Ground-state phase diagram of the Blume–Capel model on the lattice of A15 chains

The infinite lattice of A15 chains has sites (0,2,−1), (2,−1,0), (2,1,0), (0,2,1), (−1,0,2), (1,0,2), repeated with periods (4,0,0), (0,4,0) and (0,0,4), with metric R² = x² + y² + z². Each site has a spin S = 0 or ±1, and H = Σ J SᵢSⱼ + Σ D Sᵢ², counting each pair once, with couplings labelled by symmetry class.

class | R² | example | pairs per site
1 | 4 | (2,−1,0) to (2,1,0) | 1
2 | 6 | (2,1,0) to (0,2,1) | 4

Bound the ground-state energy per site, E₀, for all real J₁, J₂ and D.

With spatial averages Q = ⟨S²⟩ and C = ⟨SᵢSⱼ⟩, the energy per site is E = DQ + J₁C₁ + 4J₂C₂. An inequality that holds in every state of a small cluster can be averaged over all the cluster's symmetry images. That makes it a linear constraint on these moments in any configuration, periodic or not. Below, a, b, c, … are the values on a cluster's sites, in order, and brackets give the classes of their pairs.

On the pair a (2,−1,0), b (2,1,0) [in class 1], the integer N = a−b has ⟨N⟩ = 0 and ⟨N²⟩ = 2Q − 2C₁, so N(N−1) ≥ 0 gives L₁ = Q − C₁ ≥ 0.
On the equilateral triangle a (2,1,0), b (0,2,1), c (1,0,2) [all pairs in class 2], a² + b² + c² + 2ab + 2ac + 2bc ≥ 0 in all 3³ states, so L₂ = Q + 2C₂ ≥ 0.
On the sites of L₂, ab + ac + bc ≥ −1 in all 3³ states, so L₃ = 1 + 3C₂ ≥ 0.
On the tetrahedron a (2,−1,0), b (2,1,0), c (1,0,2), d (3,0,2) [ab, cd in class 1; ac, ad, bc, bd in 2], N = c+d−a−b has ⟨N⟩ = 0 and ⟨N²⟩ = 4Q + 4C₁ − 8C₂, so N(N−1) ≥ 0 gives L₄ = Q + C₁ − 2C₂ ≥ 0.
On the tetrahedron a (2,−1,0), b (2,1,0), c (1,0,2), d (3,0,2), add these lines, whose means follow the arrows:
  a² + b² + c² + d² → 4Q
  2(ab + cd) → 4C₁
  2(ac + ad + bc + bd) → 8C₂
Over 3⁴ states the least sum is 0, so L₅ = Q + C₁ + 2C₂ ≥ 0.

These, with the obvious 1 − Q ≥ 0, enclose a polytope with 7 vertices. As E is linear, its least value at a vertex bounds E₀ from below.

vertex | k with Lₖ = 0 | Q | C₁ | C₂ | E
I | 1, 4 | 1 | 1 | 1 | J₁ + 4J₂ + D
II | 1, 3 | 1 | 1 | −1/3 | (3J₁ − 4J₂ + 3D)/3
III | 4, 5 | 1 | −1 | 0 | D − J₁
IV | 1, 2, 3 | 2/3 | 2/3 | −1/3 | (2J₁ − 4J₂ + 2D)/3
V | 1, 2, 4, 5 | 0 | 0 | 0 | 0
VI | 3, 5 | 1 | −1/3 | −1/3 | (3D − J₁ − 4J₂)/3
VII | 2, 3, 5 | 2/3 | 0 | −1/3 | (2D − 4J₂)/3

Periodic structures realize these:
I: S = −1 everywhere.
II: S = +1 where x ≡ 1 mod 2; otherwise S = −1 (6-site cell).
III: S = −1 where x − y + z ≡ 1 mod 4; otherwise S = +1 (6-site cell).
IV: S = −1 where x ≡ 0 mod 4; S = +1 for 2; otherwise S = 0 (6-site cell).
V: S = 0 everywhere.
VI: S = −1 at (3,0,−2), (0,2,−1), (2,−1,0), (0,2,1), (3,0,2), (2,1,4); otherwise S = +1, with periods (4,0,0), (0,4,4), (0,4,−4) (12-site cell).
VII: S = −1 where 2x + y + z ≡ 1, 3 mod 8; S = +1 for 5, 7; otherwise S = 0 (12-site cell).

As all 7 are realized, the bound is always exact. A realized vertex is a ground state wherever no adjacent vertex (in brackets) is lower:
I: J₂ ≤ 0 (II), J₁ + 2J₂ ≤ 0 (III), J₁ + 4J₂ + D ≤ 0 (V).
II: J₂ ≥ 0 (I), J₁ + D ≤ 0 (IV), J₁ ≤ 0 (VI).
III: J₁ + 2J₂ ≥ 0 (I), J₁ ≥ D (V), J₁ ≥ 2J₂ (VI).
IV: J₁ + D ≥ 0 (II), 2J₂ ≥ J₁ + D (V), J₁ ≤ 0 (VII).
V: J₁ + 4J₂ + D ≥ 0 (I), D ≥ J₁ (III), J₁ + D ≥ 2J₂ (IV), D ≥ 2J₂ (VII).
VI: J₁ ≥ 0 (II), 2J₂ ≥ J₁ (III), J₁ ≥ D (VII).
VII: J₁ ≥ 0 (IV), 2J₂ ≥ D (V), D ≥ J₁ (VI).

The last table starts from the box in which each moment has its own range, and admits the Lₖ by cluster size. It counts the region's vertices and those that a structure realizes. The searches whose results were kept took 0.09 s, with candidate clusters and inequalities already listed.

inequalities | vertices | realized | relative volume
none | 8 | 1 | 7.20
up to 2 sites | 8 | 1 | 5.40
up to 3 sites | 10 | 4 | 3.36
up to 4 sites | 7 | 7 | 1.00